Young-diagram inequalities for an SU(3) strip with five sites and one triangle per cell

For each n ∈ ℤ, the sites aₙ, bₙ, cₙ, dₙ and fₙ have three states (colours), P swaps two sites, and

H = Σₙ [P(aₙ, bₙ) + P(bₙ, cₙ) + P(aₙ, cₙ) + P(bₙ, dₙ) + P(fₙ, bₙ₊₁) + P(dₙ, fₙ)].

Bound the ground-state energy per cell, e, in exact rationals.

Bounds and percentage ranges are rounded outwards (lower ends down, upper ends up), but values after ≈ are rounded to the nearest. The gap and percentages come from the printed bounds.

Averaged over n, let x = ⟨P(aₙ, bₙ) + P(bₙ, cₙ)⟩/2, y = ⟨P(aₙ, cₙ)⟩, z = ⟨P(bₙ, dₙ) + P(fₙ, bₙ₊₁)⟩/2 and u = ⟨P(dₙ, fₙ)⟩, so that e = 2x + y + 2z + u. A block here is two groups of sites, with one coupling inside each and one between them. The sum P(A) of all swaps in a group equals Σ(column − row) over the boxes of its Young diagram, which has at most three rows and is written by row lengths. The swaps across are P(A; B) = P(A ∪ B) − P(A) − P(B), and α⊗β → γ gives the diagrams of A, B and A ∪ B. A block's lowest level, averaged over its images under the lattice's symmetries, is a linear inequality on the means, and a linear program combines these.

Single bonds give x ≥ −1, y ≥ −1, z ≥ −1 and u ≥ −1, so e ≥ −2 − 1 − 2 − 1 = −6. Such blocks of three gain nothing in x, y, z and u alone.

Blocks of four sites:
- P(a₁, c₁, d₁; b₁) is least for [21]⊗[1] → [211], at −2 − 0 = −2, so 2x + z ≥ −2 (the last optimum had −3).
- P(f₁, a₂, d₂; b₂) is least for [21]⊗[1] → [211], at −2 − 0 = −2, so x + 2z ≥ −2 (was −3).
Then e = (2/3)(2x + z) + (2/3)(x + 2z) + y + u ≥ −4/3 − 4/3 − 1 − 1 = −14/3 ≈ −4.6667. An optimal point is x = −2/3, y = −1, z = −2/3, u = −1.

Blocks of five sites:
- P(f₁, a₂, c₂, d₂; b₂) is least for [22]⊗[1] → [221], at −2 − 0 = −2, tied with [31]⊗[1] → [311], so x + z ≥ −1 (was −4/3).
Then e = 2(x + z) + y + u ≥ −2 − 1 − 1 = −4. An optimal point is x = 0, y = −1, z = −1, u = −1. Such blocks of six gain nothing in x, y, z and u alone.

All two-group blocks of up to six among seven consecutive sites (ordered a₁, b₁, c₁, d₁, f₁, a₂, …), with 15 unknowns, stay at −4.

From above, take products of antisymmetrized blocks. A swap is −1 inside one, and between blocks its mean is the chance of equal colours. Periods of 1 and 2 cells were searched.
- Single sites, repeated every cell: give colour 1 to a₁, d₁, colour 2 to b₁ and colour 3 to c₁, f₁. Then x = 0, y = 0, z = 0 and u = 0, so e ≤ 0.
- Pairs, repeated every cell: antisymmetrize a₁c₁ in colours {1, 2} and d₁f₁ in colours {1, 2}; give colour 3 to b₁. Then x = 0, y = −1, z = 0 and u = −1, so e ≤ −2.
- Up to three sites, repeated every cell: antisymmetrize a₁b₁c₁ in a singlet and d₁f₁ in colours {1, 2}. Then x = −1, y = −1, z = 1/3 and u = −1, so e ≤ −10/3 ≈ −3.3333.

Numerically, weighted clusters of 9 sites certify e ≥ −3.894 (0.6 s for the best cluster tried), and a matrix-product state of bond dimension 32 certifies e ≤ −3.835 (1 s). The gap between the rational bounds −4 and −10/3 is 0.667, about 11% of the best upper bound's depth below the infinite-temperature energy of 2. By the numerical bounds, the rational lower bound's own error is 15 to 25% of that gap.

The matrix-product state has x = −0.792, y = −1.000, z = −0.174 and u = −0.904 (uncertified). Its excess over −4, which includes its own error, is the sum of each inequality's slack times its multiplier:

inequality | slack | multiplier | product
x + z ≥ −1 | 0.034 | 2 | 0.068
y ≥ −1 | 0.000 | 1 | 0.000
u ≥ −1 | 0.096 | 1 | 0.096

These products, from the rounded means, add up to 0.164.